The best shape of cluster for the Hubbard model on the Shastry–Sutherland lattice at n = 1

Spin-½ electrons move on an infinite two-dimensional lattice with sites A, B, C and D in each cell. Each cell's bonds, with the far end's cell offset in brackets, are of two types:
  α (sides): A–B, A–C, B–D, C–D, B–A(1,0), D–C(1,0), C–A(0,1), D–B(0,1), with t = 1
  β (dimers): A–D, B–C(1,−1), with t = 0.7
Each site has five bonds.

  H = −Σ_bonds t T_ij + Σ_sites U d_i,

with T_ij = Σ_σ (c†_iσ c_jσ + h.c.), n_i = n_i↑ + n_i↓ and d_i = n_i↑ n_i↓. Here U = 2. There is n = 1 electron per site, and e is the ground-state energy per site.

Which of these clusters of five sites gives the highest lower bound on e? Sites are named by position, so B10 is site B of cell (1,0).
  (a) A00 D00 B01 A11 D11
  (b) A01 B01 D01 C10 C11
  (c) A00 B00 D00 A01 B01
  (d) A00 B00 D00 B01 A10
  (e) B00 C00 D00 B01 C10
  (f) A00 B00 D00 B01 C10
  (g) A00 B00 C00 D00 A01
  (h) A00 B00 C00 D00 B01
  (i) A00 B00 D00 A10 C10

Bounds are rounded outwards (lower ones down, upper ones up), and a tiny safety margin can shift even round values. Gaps come from the printed numbers.

Averaging a ground state over the lattice's symmetries keeps its energy and gives equivalent terms equal means. All sites are equivalent. So if a cluster operator h has the same total coefficient, for each type of term, as one cell of H − μ Σ n_i, then 4e − 4μ = ⟨h⟩, which is at least the lowest level λ of h over all sectors of particle number and Sᶻ. Each bound has its own best μ, and a cluster's means refer to a mixture of the lowest states of h with the right density. A cell has eight α bonds and two β bonds, so with the sites numbered as listed, equal weights are:
cluster | bonds | shape | weight of a bond (α, β) | of a site
(a) | α 23 34, β 12 45 | path | 4, 1 | 4/5
(b) | α 12 23 35, β 13 24 | triangle, two dangling sites | 8/3, 1 | 4/5
(c) | α 12 23 35 45, β 13 | triangle, two dangling sites | 2, 2 | 4/5
(d) | α 12 23 25 34, β 13 | triangle, two dangling sites | 2, 2 | 4/5
(e) | α 13 23 34 35, β 45 | triangle, two dangling sites | 2, 2 | 4/5
(f) | α 12 23 34 35, β 13 45 | two triangles | 2, 1 | 4/5
(g) | α 12 13 24 34 35, β 14 | two triangles, one dangling site | 8/5, 2 | 4/5
(h) | α 12 13 24 34 45, β 14 | two triangles, one dangling site | 8/5, 2 | 4/5
(i) | α 12 23 24 35 45, β 13 | triangle, 4-ring | 8/5, 2 | 4/5

Upper bounds come from trial states. Uncorrelated sites, filled at random so as to minimize just the on-site terms, have energy 0. A Hartree–Fock state (local spins up to 0.03, hardly any net spin) gives e ≤ −1.2626. Separate strips holding 17/20 of the bonds, in matrix-product states of bond dimension 50, give e ≤ −1.0643. A gap is the distance from a lower bound to −1.2626, relative to the energy 1.2626 gained over the uncorrelated sites.

Each bound is at its best μ. N lists the particle numbers in one optimal mixture, with uncertified probabilities.
cluster | equal weights | optimized weights | gap | N | seconds
(a) | −2.8101 | −2.7299 | 116% | 4 (0.17), 5 (0.66), 6 (0.17) | 0.1
(b) | −2.6586 | −2.3622 | 87% | 4 (0.217), 5 (0.567), 6 (0.216) | 0.3
(c) | −2.3810 | −2.2410 | 77% | 4 (0.076), 5 (0.848), 6 (0.076) | 0.2
(d) | −2.3331 | −2.0211 | 60% | 4 (0.05), 5 (0.90), 6 (0.05) | 0.3
(e) | −2.1294 | −1.8973 | 50% | 5 | 0.1
(f) | −2.2525 | −1.9645 | 56% | 4 (0.30), 5 (0.41), 6 (0.28), 7 (0.01) | 0.3
(g) | −1.9106 | −1.7107 | 35% | 4 (0.26), 5 (0.48), 6 (0.26) | 0.2
(h) | −1.9360 | −1.7098 | 35% | 4 (0.26), 5 (0.48), 6 (0.26) | 0.2
(i) | −2.0226 | −1.9092 | 51% | 5 | 0.2

Cluster (h) is best after optimization, while with equal weights (g) is best. Reweighting helps (d) most, by 0.3120.

The weights of (a), at μ = 1, round to
  h = −8(T_23 + T_34)/2 − 1.4(T_12 + T_45)/2 − 0.01(d_1 + d_5)/2 + 3.49(d_2 + d_4)/2 + 4.52 d_3 − 1.74(n_2 + n_4)/2 − 2.26 n_3.
With 0, 1, 2, … electrons the lowest levels are about 0.00, −7.29, −13.28, −14.24, −14.918, −14.919, −14.922, −14.24, −13.29, −7.30, 0.00. The proved minimum gives e ≥ [−14.9225 + 1 × 4]/4 ≥ −2.7307. A separate certificate, not shown, has less rounded coefficients, and its own minimum over all particle numbers gives −2.7299.

For (h), at μ = 1.61, h is the sum over rows of the coefficient times the average of the operators.
operators | equal share | mean at equal shares (uncertified) | optimized coefficient, rounded
T_ij on α bonds, total −8:
  T_12, T_13 | 2/5 | 1.17 | −3.77
  T_24, T_34 | 2/5 | 0.68 | −4.03
  T_45 | 1/5 | 1.60 | −0.2
d_i, total 8:
  d_1 | 1/5 | 0.16 | 2.1
  d_2, d_3 | 2/5 | 0.12 | 2.99
  d_4 | 1/5 | 0.19 | 2.77
  d_5 | 1/5 | 0.41 | 0.14
n_i, total −6.44:
  n_1 | 1/5 | 0.87 | −2.03
  n_2, n_3 | 2/5 | 0.93 | −2.04
  n_4 | 1/5 | 0.93 | −2.37
  n_5 | 1/5 | 1.34 | 0
The terms that leave no choice add −1.4 T_14.
The levels are about 0.00, −6.43, −12.31, −13.08, −13.281, −13.277, −13.279, −13.00, −11.81, −8.54, −4.88. The proved minimum gives e ≥ [−13.2813 + 1.61 × 4]/4 ≥ −1.7104. A separate certificate with less rounded coefficients gives −1.7098. Equal weights let ⟨T_45⟩ exceed ⟨T_24⟩ by 0.92, and the optimum brings both to about 0.95.

The gap 0.4472 of (h) splits among the terms of H by the difference of their uncertified means:
term | coefficient per site | mean in the bound | in the best trial state | part of the gap
T_ij on α bonds | −2 | 0.9514 | 0.7560 | 0.391
T_ij on β bonds | −0.35 | 0.5119 | 0.7123 | −0.070
d_i | 2 | 0.1861 | 0.2493 | 0.126

Two shapes can share H, each adding its own λ. Pairing (h) with (a), (b), (c), (d), (e), (f), (g) or (i) gains nothing at this precision.

Result: −1.7098 ≤ e ≤ −1.2626, a gap of 35%. The lower bound comes from the separate certificate for cluster (h).

With U set to zero, the optimized bounds become (a) −3.2001, (b) −2.8285, (c) −2.7031, (d) −2.4629, (e) −2.3501, (f) −2.4132, (g) −2.1190, (h) −2.1190 and (i) −2.3501, so now (g) and (h) tie for best.